Sturmian bounds for H₅⁴⁺ as a piece of the body-centred cubic lattice

Nuclei 1–5, each of charge 1, are fixed at (0,0,2), (1,1,1), (2,2,0), (3,3,1) and (4,4,2), in units of 1.5/√3. An electron in ℝ³, at distances r₁, …, r₅ from them, has H = −½Δ − 1/r₁ − … − 1/r₅ in atomic units. We enclose its ground energy E.

Bounds are rounded outwards (lower ones down, upper ones up), and the ratios Mv/v up for E's lower bound and down for its upper one. Gaps and percentages of −E come from the printed bounds.

The point group C₂v makes the sites within {1,5} and {2,4} equivalent. The table gives the distances Rᵢⱼ, the potential of the other charges Zⱼ, and ⟨H⟩ (rounded up) in each nucleus's own 1s orbital. Distances, overlaps and matrices are shown rounded, but used unrounded.
site | to 1 | to 2 | to 3 | to 4 | to 5 | Σ Zⱼ/Rᵢⱼ | 1s energy
1 | 0 | 1.5 | 3 | 3.77 | 4.90 | 1.47 | −1.88
2 | 1.5 | 0 | 1.5 | 2.45 | 3.77 | 2.01 | −2.32
3 | 3 | 1.5 | 0 | 1.5 | 3 | 2.00 | −2.32
Site 2 gives E ≤ −2.32, and merging all 5 units of charge gives E ≥ −12.5.

In the inner product of −½Δ + k²/2, k/rᵢ = Σₙ Pᵢₙ/n, where Pᵢₙ projects on the n² Sturmians of shell n about site i (hydrogen orbitals, all with exponent k). So H ≥ −k²/2 exactly when K = Σ ZᵢPᵢₙ/n is at most k (Birman–Schwinger). Past shell N, replacing 1/n by 1/(N+1) raises K and gives a lower bound on E, while replacing it by 0 gives an upper bound. As Σₙ Pᵢₙ = 1, either leaves a finite matrix.

For N = 1, K ≤ 2.5 + ½Σ ZᵢPᵢ₁, and that sum's nonzero eigenvalues are those of Mᵢⱼ = S(Rᵢⱼ)Zⱼ, with the overlap S(R) = (1+kR)e^(−kR). For a positive v, the top one lies between the least and greatest (Mv)ᵢ/vᵢ (Collatz–Wielandt). At k = 3.1, S(1.5) = 0.054, S(2.45) = 0.0043, S(3) = 0.00094 and the rest are under 0.0005. Here are M, with its columns summed over equivalent sites, and a v:
M | 1,5 | 2,4 | 3 | v | Mv/v
1 | 1.000 | 0.054 | 0.001 | 1 | 1.056
2 | 0.054 | 1.004 | 0.054 | 1 | 1.113
3 | 0.002 | 0.108 | 1 | 1 | 1.110
So K ≤ 2.5 + 1.113/2 ≤ 3.1, and E ≥ −4.805.
For the upper bound, K ≥ Σ ZᵢPᵢ₁. At k = 1.6, S(1.5) = 0.308, S(2.45) = 0.098, S(3) = 0.048, S(3.77) = 0.017 and S(4.90) = 0.0035. Here are M, with its columns summed over equivalent sites, and a v:
M | 1,5 | 2,4 | 3 | v | Mv/v
1 | 1.003 | 0.325 | 0.048 | 3 | 1.625
2 | 0.325 | 1.098 | 0.308 | 5 | 1.601
3 | 0.095 | 0.617 | 1 | 5 | 1.674
So K reaches 1.601 ≥ 1.6, and E ≤ −1.28.

More shells, with k tuned, give these bounds in interval arithmetic. Only functions invariant under C₂v are needed, as the ground state is positive.
N | functions | tail 5/(N+1) | lower | upper | gap/(−E) | time
1 | 3 | 5/2 | −4.66 | −1.30 | 127% | 20 ms
2 | 11 | 5/3 | −3.19 | −1.81 | 52% | 10 ms
3 | 27 | 5/4 | −2.82 | −2.20 | 23% | 10 ms
4 | 53 | 1 | −2.72 | −2.43 | 11% | 10 ms
6 | 146 | 5/7 | −2.663 | −2.606 | 2.2% | 40 ms
8 | 310 | 5/9 | −2.653 | −2.632 | 0.79% | 80 ms
12 | 931 | 5/13 | −2.6484 | −2.6421 | 0.24% | 0.8 s
15 | 1732 | 5/16 | −2.6473 | −2.6439 | 0.13% | 4.8 s
From N = 8 to 15 the gap falls like N^−2.9. The upper bound passes site 2's −2.32 by N = 4. An uncertified Ritz calculation in 251 Gaussians gives −2.6460.

A cut only misprices the weight beyond it. Here, uncertified, are the N = 15 trial state's weights ⟨Pᵢₙ⟩ in percent, the Gaussians' ⟨1/rᵢ⟩ = −∂E/∂Zᵢ, and the same derivative of the N = 2 lower bound.
site | n=1 | 2 | 3 | 4 | 5 | 6 | n>6 | ⟨1/rᵢ⟩ | at N=2
1 | 3.1 | 9.4 | 20.5 | 25.4 | 19.9 | 10.7 | 11.0 | 0.415 | 0.783
2 | 28.5 | 27.7 | 24.6 | 11.4 | 3.8 | 1.6 | 2.4 | 0.813 | 1.14
3 | 39.9 | 35.4 | 16.1 | 5.5 | 1.6 | 0.4 | 1.1 | 0.964 | 1.27
So ⟨−½Δ⟩ ≈ −2.646 + 2×0.415 + 2×0.813 + 0.964 ≈ 0.77. Cutting only some sites from 8 shells to 2 drops the lower bound from −2.653 to −2.980 for {1,5} (12% of −E), −2.741 for {2,4} (3.3%) and −2.674 for {3} (0.79%).

Taking one nucleus away, with the others fixed, releases its repulsion less the rise in E:
removed | N | new E | repulsion lost | net energy released
1 | 10 | [−2.2915, −2.2851] | [1.4690, 1.4691] | [1.1068, 1.1167]
2 | 10 | [−2.078, −2.066] | [2.0064, 2.0065] | [1.425, 1.441]
3 | 13 | [−1.9135, −1.9080] | 2 | [1.2607, 1.2696]
Losing nucleus 2 provably releases most among these.